Cutting the dianion of 1-phenylnaphthalene into fragments: lower bounds in the extended Hubbard model

The neutral parent is C₁₆H₁₂, with the SMILES c1ccc(-c2cccc3ccccc23)cc1. Its 16 carbons, numbered in that order, have one π orbital each, and the 18 bonds are 1–2–…–14, 15–16, 1–16, 4–15, 5–14 and 9–14. The Hamiltonian is H = −t Σ hᵢⱼ + U Σ nᵢ↑nᵢ↓ + V Σ (nᵢ − 1)(nⱼ − 1), where hᵢⱼ = Σσ (c†ᵢσ cⱼσ + h.c.) hops along a bond. Here t = 1, U = 8 and V = 1 on the bonds, so energies are in units of t.

We bound E₀, the lowest energy of this finite lattice model with 18 π electrons, using interacting pieces of at most six atoms.

Bounds are rounded outwards (lower ones down, upper ones up, after a tiny safety margin that can shift even round values). Gaps and percentages come from the printed numbers.

From above, the best determinant found, which breaks spin symmetry with |n↑ − n↓| up to 0.92, gives 8.973 and a matrix-product state of bond dimension 200 gives E₀ ≤ 6.354, with a hopping energy of −14.1. For a lower bound, put xᵢ = nᵢ − 1 and qᵢ = xᵢ²/2. Since Σxᵢ = 2, the on-site terms equal 8Σqᵢ + 8, and any multiple μ(Σxᵢ − 2) can be subtracted. If H is cut into pieces, E₀ is at least the sum of their lowest eigenvalues, each taken over all electron numbers N and spins S (Anderson's bound).

Start with the bonds. Each term is shared equally among those of the 18 pieces that contain it. Here μ = 4.2, which leaves a constant of 16.4. Like pieces share a row.

piece | how many | N, S | energy ≥
−h₁₂ + 4(q₁ + q₂) − 2.1(x₁ + x₂) + x₁x₂ | 9 | 3, 1/2 | −1.101
−h₃₄ + 4q₃ + (8/3)q₄ − 2.1x₃ − 1.4x₄ + x₃x₄ | 6 | 2, 0 | −1.185
−h₄₅ + (8/3)(q₄ + q₅) − 1.4(x₄ + x₅) + x₄x₅ | 3 | 2, 0 | −1.334

So E₀ ≥ 16.4 − 9×1.101 − 6×1.185 − 3×1.334 = −4.621. The pieces' ground states disagree: ⟨q₃⟩ is 0.134 in {3, 4} but 0.250 in {2, 3} (the symmetry-averaged trial state has 0.096). Moving a little of a term to the piece where it contributes the higher energy raises the sum.

The next table tunes the shares, then adds a free-electron piece that spans the whole graph (its minimum is −Σ|one-electron levels|), and then lets overlapping pieces trade terms Sᵢ·Sⱼ, xᵢxⱼ and longer hops that cancel in the sum. Each entry has its own tuned μ. A linking piece is a bond that those rings miss, with its neighbours if that makes at most six.

pieces | how many | atoms in each | equal | tuned | free piece | trades | gap/hopping energy | seconds
bonds | 18 | 2 | −4.09 | −3.92 | −1.02 | −1.02 | 52% | 1.5
stars (an atom and its neighbours) | 16 | 3–4 | 2.47 | 3.65 | 3.65 | 3.67 | 19% | 3.3
connected triples | 24 | 3 | 1.32 | 2.19 | 2.26 | 2.78 | 25% | 4.5
hexagons with linking pieces | 4 | 6 | 4.69 | 5.30 | 5.30 | 5.35 | 7.1% | 12
connected sets of four | 37 | 4 | 1.88 | 4.22 | 4.22 | 4.28 | 15% | 23
bonds with all their neighbours | 18 | 4–6 | 2.98 | 4.54 | 4.54 | 4.68 | 12% | 29

For the hexagons with linking pieces, the three steps remove 37%, 0% and 3% of the equal shares' gap.

Here is a whole certificate on the hexagons with linking pieces, with the shares from the column “tuned” rounded. Here μ = 2.75, which leaves a constant of 13.5. A piece's slack is its mean in the trial state less its bound.

piece | copies | N, S | energy ≥ | slack
−(h₁₂ + h₁,₁₆ + h₂₃ + h₁₅,₁₆) − 0.75(h₃₄ + h₄,₁₅) + 8(q₁ + q₂ + q₁₆) + 7.15(q₃ + q₁₅) + 2.75q₄ − 2.75(x₁ + x₂ + x₁₆) − 2.45(x₃ + x₁₅) − 0.8x₄ + x₁x₂ + x₁x₁₆ + x₂x₃ + x₁₅x₁₆ + 0.25(x₃x₄ + x₄x₁₅) | 1 | 7, 1/2 | −2.296 | 0.076
−0.25(h₃₄ + h₄,₁₅) − h₄₅ − 0.55(h₅₆ + h₅,₁₄) + 0.85(q₃ + q₁₅) + 5.25q₄ + 6.05q₅ + 1.35q₆ + 1.5q₁₄ − 0.3(x₃ + x₁₅) − 1.95x₄ − 2.05x₅ − 0.45x₆ − 0.6x₁₄ + 0.75(x₃x₄ + x₄x₁₅) + x₄x₅ + 0.5x₅x₆ + 0.9x₅x₁₄ | 1 | 7, 1/2 | −1.338 | 0.360
−0.45(h₅₆ + h₅,₁₄) − (h₆₇ + h₇₈ + h₈₉) − 0.35h₉,₁₄ + 1.95(q₅ + q₁₄) + 6.65q₆ + 8(q₇ + q₈) + 3.8q₉ − 0.7x₅ − 2.3x₆ − 2.75(x₇ + x₈) − 1.55x₉ − 0.6x₁₄ + 0.5x₅x₆ + 0.1x₅x₁₄ + x₆x₇ + x₇x₈ + x₈x₉ + 0.6x₉x₁₄ | 1 | 6, 0 | −2.051 | 0.318
−(h₉,₁₀ + h₁₀,₁₁ + h₁₁,₁₂ + h₁₂,₁₃ + h₁₃,₁₄) − 0.65h₉,₁₄ + 4.2q₉ + 8(q₁₀ + q₁₁ + q₁₂ + q₁₃) + 4.55q₁₄ − 1.2x₉ − 2.75(x₁₀ + x₁₁ + x₁₂ + x₁₃) − 1.55x₁₄ + x₉x₁₀ + x₁₀x₁₁ + x₁₁x₁₂ + x₁₂x₁₃ + x₁₃x₁₄ + 0.4x₉x₁₄ | 1 | 7, 1/2 | −2.527 | 0.312

So E₀ ≥ 13.5 − 2.296 − 1.338 − 2.051 − 2.527 = 5.288. The slacks add up to 1.066, which is this certificate's gap, and 34% of that lies in the piece on {3, 4, 5, 6, 14, 15}. The best entry in the table of all the cuts gives 5.35 ≤ E₀ ≤ 6.354.